Temple's bound with a proved gap for cytosine in the Hubbard model

The molecule is C₄H₅N₃O, with the SMILES NC1=NC(=O)NC=C1. Its eight heavy atoms, numbered in that order, have one π orbital each, and the eight bonds are 1–2–3–4–5, 6–7–8, 2–8 and 4–6. The Hamiltonian is H = −t Σ hᵢⱼ + Σ εᵢnᵢ + U Σ nᵢ↑nᵢ↓, where hᵢⱼ = Σσ (c†ᵢσ cⱼσ + h.c.) hops along a bond. Here t = 1 and U = 0.5, so energies are in units of t. The site energy εᵢ is −1.75 on nitrogens 1 and 6, −0.5 on nitrogen 3, −1 on oxygen 5, and 0 elsewhere.

With 10 π electrons and total spin 0, this finite lattice model has 1,176 multiplets, with energies E₀ ≤ E₁ ≤ …. We bound E₀ from both sides, using only products of the Hamiltonian with vectors.

Bounds are rounded outwards: lower ones (including Temple's ρ) down, and upper ones (the mean energies) up. Differences and percentages come from the printed numbers.

Temple's inequality says that a state with mean energy m and variance σ² gives E₀ ≥ m − σ²/(ρ − m), provided that m < ρ ≤ E₁. It follows from ⟨(H − E₀)(H − ρ)⟩ ≥ 0. A Ritz value for E₁ is an upper bound, so it can't serve as ρ. But the repulsion is positive, so no level Eⱼ falls as U grows, with the site energies held fixed, and at U = 0 all are known. The Hückel levels are −2.8331, −2.3566, −1.6222, −1.1374, −0.7607, 0.7209, 1.1047 and 1.8844. Listing their occupations from the lowest up, the free singlets begin:

level | occupations | energy
E₀ | 22222 | −17.4200
E₁ | 222211 | −15.9384
E₂ | 222121 | −15.5617
E₃ | 2222101 | −15.5546
E₄ | 2221201 | −15.1779
E₅ | 221221 | −15.0769

The free E₁ gives ρ = −15.939, but at U = 0.5 the best trial state has m = −15.6984003, which is above it. So start from E₄ ≥ −15.178 and raise U in steps, with the start and the steps planned from the numerical low spectrum up to the final U. Eⱼ ≥ x means that at most j levels lie below x, so finding i of them in a window under x leaves at most j − i below the window, there and at all larger U. Residuals verify each value to 10⁻⁴ (<0.01 s in all, without the planning).

U | known | eigenvalues found below that | conclusion
0.1 | E₄ ≥ −15.178 | −15.2112, −15.2248 | E₂ ≥ −15.225
0.2 | E₂ ≥ −15.225 | −15.2647 | E₁ ≥ −15.265

So ρ = −15.265 is valid at U = 0.5, whereas such a chain from E₂ is estimated to end near −15.60. The trial states are Lanczos vectors grown from the free ground singlet, which has Σ⟨nᵢ↑nᵢ↓⟩ = 0.856 + 0.145 + 0.462 + 0.135 + 0.755 + 0.694 + 0.150 + 0.311 = 3.508, and so m ≈ −17.4200 + 0.5×3.508. The tridiagonal matrix begins with −15.67, −10.36, −9.80, −7.74, −6.29 on its diagonal and 0.39, 1.83, 2.33, 3.89 beside it. Lehmann's bound is Temple's for the vector of the same Krylov space that makes it highest. Widths are shares of the 0.0324 that m gains in all.

Lanczos steps | m ≥ E₀ | σ² | ρ − m | Temple | width | Lehmann | width
0 | −15.666 | 0.151 | 0.401 | −16.05 | 1185% | −16.05 | 1185%
1 | −15.694 | 0.0176 | 0.429 | −15.736 | 130% | −15.731 | 114%
2 | −15.69767 | 0.00344 | 0.43267 | −15.7057 | 25% | −15.7041 | 20%
3 | −15.69816 | 0.00108 | 0.43316 | −15.7007 | 7.8% | −15.7000 | 5.7%
4 | −15.698318 | 0.000320 | 0.433318 | −15.69906 | 2.3% | −15.69883 | 1.6%
6 | −15.698386 | 0.000081 | 0.433386 | −15.69858 | 0.60% | −15.698478 | 0.28%
8 | −15.6984003 | 0.0000091 | 0.4334003 | −15.698422 | 0.067% | −15.698414 | 0.042%

Taking E₀ ≈ −15.6984003, after no steps the upper bound is off by 0.032 and Temple's by 0.35. The inequality allows the admixed states to sit at ρ, 0.433 above E₀, while their typical excitation energy σ²/(m − E₀) is 0.151/0.032 ≈ 4.7. The numerical E₁ ≈ −14.283 in place of ρ would narrow Temple's last bracket by a factor of 3.27. Temple's last bound is −15.698422, and Lehmann's best gives −15.698414 ≤ E₀ ≤ −15.6984003. This singlet is nondegenerate, with the next at least 0.4334003 higher.